Bounds on the lowest ²Σ⁺ and ⁴Π levels of CHeH⁶⁺ (line with spacings R and 3R/2, R = 0.8 bohr)

Three electrons move in the continuum around fixed nuclei: C, He and H lie on a line in that order, with spacings R and 3R/2, where R = 0.8. In atomic units Ĥ = h₁ + h₂ + h₃ + 1/r₁₂ + 1/r₁₃ + 1/r₂₃, with h = −∇²/2 − 6/r_C − 2/r_He − 1/r_H. Energies omit the nuclear repulsion, 12/0.8 + 2/1.2 + 6/2 ≈ 19.667. The point group is C∞v, of whose rotations about the z axis only multiples of 45° are used to sort the states. In each of the sectors ²Σ⁺ (totally symmetric) and ⁴Π (transforming like x), the levels are E₀ ≤ E₁ ≤ …, with each multiplet counted once. Enclose E₀.

Bounds are rounded outwards (lower ones and ρ down, upper ones up). Percentage gaps come from the printed numbers.

The simplest bound unites the centres. With the hydrogen-like g_A = −∇²/2 − 9/r_A, h = (2/3)g_C + (2/9)g_He + (1/9)g_H, so dropping the repulsion and filling each g's shells gives at least −91.125 for doublets (1s² 2s) and −60.75 for quartets (1s 2s 2p). The states of h below −1.8 are counted by the eigenvalues above 1 of its Birman–Schwinger kernel. Expanding that in 1950 Sturmians, with a bound on the rest, shows that eigenvalue number 32 is at most 0.977, so there are only 31: 11×σ + 6×π + 3×δ + φ. Gaussian orbitals |i⟩ approximate those, and 2×π + 3×σ more allow for correlation. Bounds on their residuals prove h ≥ Σ eᵢ|i⟩⟨i| − 1.8(1 − P), where P projects on all 38. These are the main ones used below, with their radius about the centre of charge, their mean inverse distance from each kind of centre (which shows where they sit) and their e:

orbital | √⟨r²⟩ | ⟨1/r_C⟩ | ⟨1/r_He⟩ | ⟨1/r_H⟩ | e
1σ | 0.484 | 5.99 | 1.27 | 0.50 | −21.035
2σ | 0.643 | 1.58 | 2.62 | 0.74 | −9.355
1π | 0.869 | 1.59 | 1.12 | 0.52 | −7.090
3σ | 1.16 | 1.59 | 0.80 | 0.42 | −6.430
4σ | 1.3 | 0.98 | 1.16 | 1.26 | −5.081
5σ | 1.5 | 0.85 | 1.11 | 0.60 | −4.270
2π | 1.4 | 0.89 | 0.96 | 0.66 | −4.252
1δ | 1.5 | 0.81 | 0.75 | 0.48 | −3.780
3π | 1.9 | 0.77 | 0.64 | 0.40 | −3.515
1φ | 2.3 | 0.50 | 0.49 | 0.39 | −2.323

Without repulsion a configuration has its bare energy, the sum of its e. Bazley's projection restores part of the repulsion: by Cauchy–Schwarz, 1/r₁₂ is at least the operator that is (Q r₁₂ Q)⁻¹ on a set Q of orbital pairs and 0 elsewhere. One use of it is to split Ĥ into pairs, as half the sum of hᵢ + hⱼ + 2/rᵢⱼ. Each term is then above −27.900 (³Σ⁺) as a triplet and −35.770 (¹Σ⁺) as a singlet. That gives (3/4)(−27.900 − 35.770) ≥ −47.753 for doublets, which have on average 3/2 pairs of each kind, and (3/2)(−27.900) ≥ −41.850 for quartets, whose three pairs are all triplets. With the three projected repulsions kept together, a state with an electron outside P is only known to lie above the other two electrons' bound plus that electron's −1.8. That is a ceiling on the bounds, at −38.834 − 1.8 = −40.634 for doublets and −29.112 − 1.8 = −30.912 for quartets. With all pairs in Q, the sectors with the lowest bounds are:

sector | lowest configuration | bare | configurations | E₀ ≥
²Σ⁺ | (1σ)² 2σ | −21.035 − 21.035 − 9.355 = −51.425 | 2189 | −45.625
²Π | (1σ)² 1π | −21.035 − 21.035 − 7.090 = −49.160 | 3086 | −43.327
²Δ | (1σ)² 1δ | −21.035 − 21.035 − 3.780 = −45.850 | 2243 | −41.207
²Φ | (1σ)² 1φ | −21.035 − 21.035 − 2.323 = −44.393 | 1483 | ceiling
⁴Π | 1σ 2σ 1π | −21.035 − 9.355 − 7.090 = −37.480 | 1444 | −33.920
⁴Σ⁺ | 1σ 2σ 3σ | −21.035 − 9.355 − 6.430 = −36.820 | 906 | −33.590
⁴Σ⁻ | 1σ (1π)² | −21.035 − 7.090 − 7.090 = −35.215 | 710 | −31.632
⁴Δ | 1σ 2σ 1δ | −21.035 − 9.355 − 3.780 = −34.170 | 1030 | −31.525
⁴Φ | 1σ 2σ 1φ | −21.035 − 9.355 − 2.323 = −32.713 | 674 | ceiling

The next bare energies in ²Σ⁺ are (1σ)² 3σ at −48.500, (1σ)² 4σ at −47.151 and (1σ)² 5σ at −46.340. The next bare energies in ⁴Π are 1σ 2σ 2π at −34.642, 1σ 1π 3σ at −34.555 and 1σ 2σ 3π at −33.905. With Q limited to pairs of the lowest orbitals (51 s in all), the ceiling and the first two levels' bounds are:

orbitals | ²Σ⁺ ceiling | E₀ ≥ | E₁ ≥ | ⁴Π ceiling | E₀ ≥ | E₁ ≥
2 | −41.094 | −46.304 | −45.725 | −31.042 | −36.333 | −34.557
4 | −41.086 | −46.295 | −45.717 | −31.042 | −34.227 | −33.495
5 | −41.034 | −46.232 | −44.316 | −31.031 | −34.210 | −33.484
7 | −41.017 | −46.157 | −43.471 | −30.997 | −34.171 | −33.450
13 | −41.013 | −46.149 | −43.462 | −30.995 | −34.107 | −31.992
18 | −40.989 | −46.098 | −43.393 | −30.978 | −34.084 | −31.959
31 | −40.977 | −46.075 | −43.365 | −30.971 | −34.060 | −31.934
34 | −40.952 | −46.032 | −43.333 | −30.962 | −34.029 | −31.900
38 | −40.634 | −45.625 | −42.919 | −30.912 | −33.920 | −31.843

For a normalized ψ of K symmetrized correlated Gaussians, λ = ⟨Ĥ⟩ is an upper bound and r = (Ĥ − λ)ψ is the residual. If λ < ρ ≤ E₁, then (Ĥ − E₀)(Ĥ − ρ) ≥ 0, which gives Temple's E₀ ≥ λ − ‖r‖²/(ρ − λ). Even with half its kinetic energy, h is certified to stay above −42. So with T the electrons' kinetic energy and any s > 0, Ĥ + c ≥ (T + s)/2 for c = 126 + s/2. Dividing the product by Ĥ + c discounts the residual's short wavelengths, and gives the weighted bound E₀ ≥ λ − μ(ρ + c)/(ρ − λ) for a certified μ ≥ 2⟨r|(T + s)⁻¹|r⟩. Both norms are rounded up far enough to cover the rounding of λ.

²Σ⁺ has ρ = −42.92, s = 50 and c = 151:

K | λ | ‖r‖² | μ | Temple's bound | weighted bound | seconds
4 | −44.667 | 449 | 0.657 | −301.7 | −85.313 | 0.3
8 | −44.975 | 239 | 0.271 | −161.3 | −59.228 | 0.6
16 | −45.136 | 225 | 0.111 | −146.7 | −50.550 | 1.3
32 | −45.185 | 135 | 0.0366 | −104.8 | −46.932 | 3.7
64 | −45.202 | 67.5 | 0.00934 | −74.8 | −45.645 | 14
128 | −45.2057 | 35.5 | 0.00173 | −60.8 | −45.2876 | 47
256 | −45.2064 | 15.9 | 0.000317 | −52.17 | −45.2214 | 180

In the last row ρ − λ = 2.2864, so the weighted bound subtracts 0.000317·108.08/2.2864 ≤ 0.0150.

⁴Π has ρ = −31.85, s = 50 and c = 151 (its Gaussians also reach ⁴Φ, which Bazley's bound puts above −30.912):

K | λ | ‖r‖² | μ | Temple's bound | weighted bound | seconds
2 | −32.650 | 394 | 1.25 | −525.2 | −218.822 | 0.2
4 | −33.199 | 276 | 0.459 | −237.8 | −73.741 | 0.4
8 | −33.592 | 218 | 0.273 | −158.8 | −52.265 | 1.0
16 | −33.756 | 135 | 0.109 | −104.6 | −40.570 | 2.8
32 | −33.816 | 85.4 | 0.0347 | −77.3 | −35.920 | 8.0
64 | −33.834 | 47.0 | 0.0117 | −57.6 | −34.537 | 24
128 | −33.840 | 22.8 | 0.00329 | −45.3 | −34.037 | 81

In the last row ρ − λ = 1.990, so the weighted bound subtracts 0.00329·119.15/1.990 ≤ 0.197.

Here are the lower bounds together. In brackets is each one's gap to the best upper bound, relative to the ionization energy (the ion's ground energy, from a separate trial function, less this level's upper bound: −38.470 + 45.206 = 6.736 for ²Σ⁺) and the mean electron repulsion (3.420 for ⁴Π).

method | ²Σ⁺ | ⁴Π
united centres | −91.125 (682%) | −60.75 (787%)
bare | −51.425 (92%) | −37.480 (106%)
pairs | −47.753 (38%) | −41.850 (234%)
Bazley, 38 orbitals | −45.625 (6.2%) | −33.920 (2.3%)
Temple | −52.17 (103%) | −45.3 (335%)
weighted | −45.2214 (0.22%) | −34.037 (5.8%)
E₀ ∈ | [−45.2214, −45.2064] | [−33.920, −33.840]

⁴Π − ²Σ⁺ is in [11.2864, 11.3814], and the first row whose bound on ⁴Π proves that order is "bare". Adding at least 19.666 for the centres puts ²Σ⁺ above −25.556, at least 8.791 above separated ground-state C⁴⁺ + He⁺ + H⁺ (at most −(6 − 5/16)² − 2 ≤ −34.347, by a screened 1s² trial function). Adding at least 19.666 for the centres puts ⁴Π above −14.254, at least 6.246 above separated ground-state C⁵⁺ + He⁺ + H (−18 − 2 − 1/2 = −20.5). The lowest doublet is ²Σ⁺, as the same methods give ²Π ≥ −43.327, ²Δ ≥ −41.207 and at least −40.634 in every other sector. The lowest quartet is ⁴Π, as the same methods give ⁴Σ⁺ ≥ −33.590, ⁴Σ⁻ ≥ −31.632, ⁴Δ ≥ −31.525 and at least −30.912 in every other sector. The last trial functions have these means, which are not bounds (Σ runs over the electrons or their pairs, and equivalent centres are averaged):

state | kinetic energy | r₁₂ | Σ1/rᵢⱼ | Σ1/r_C | Σ1/r_He | Σ1/r_H
²Σ⁺ | 37.096 | 0.783 | 5.863 | 12.696 | 5.085 | 1.819
⁴Π | 26.821 | 1.05 | 3.420 | 8.758 | 4.865 | 1.803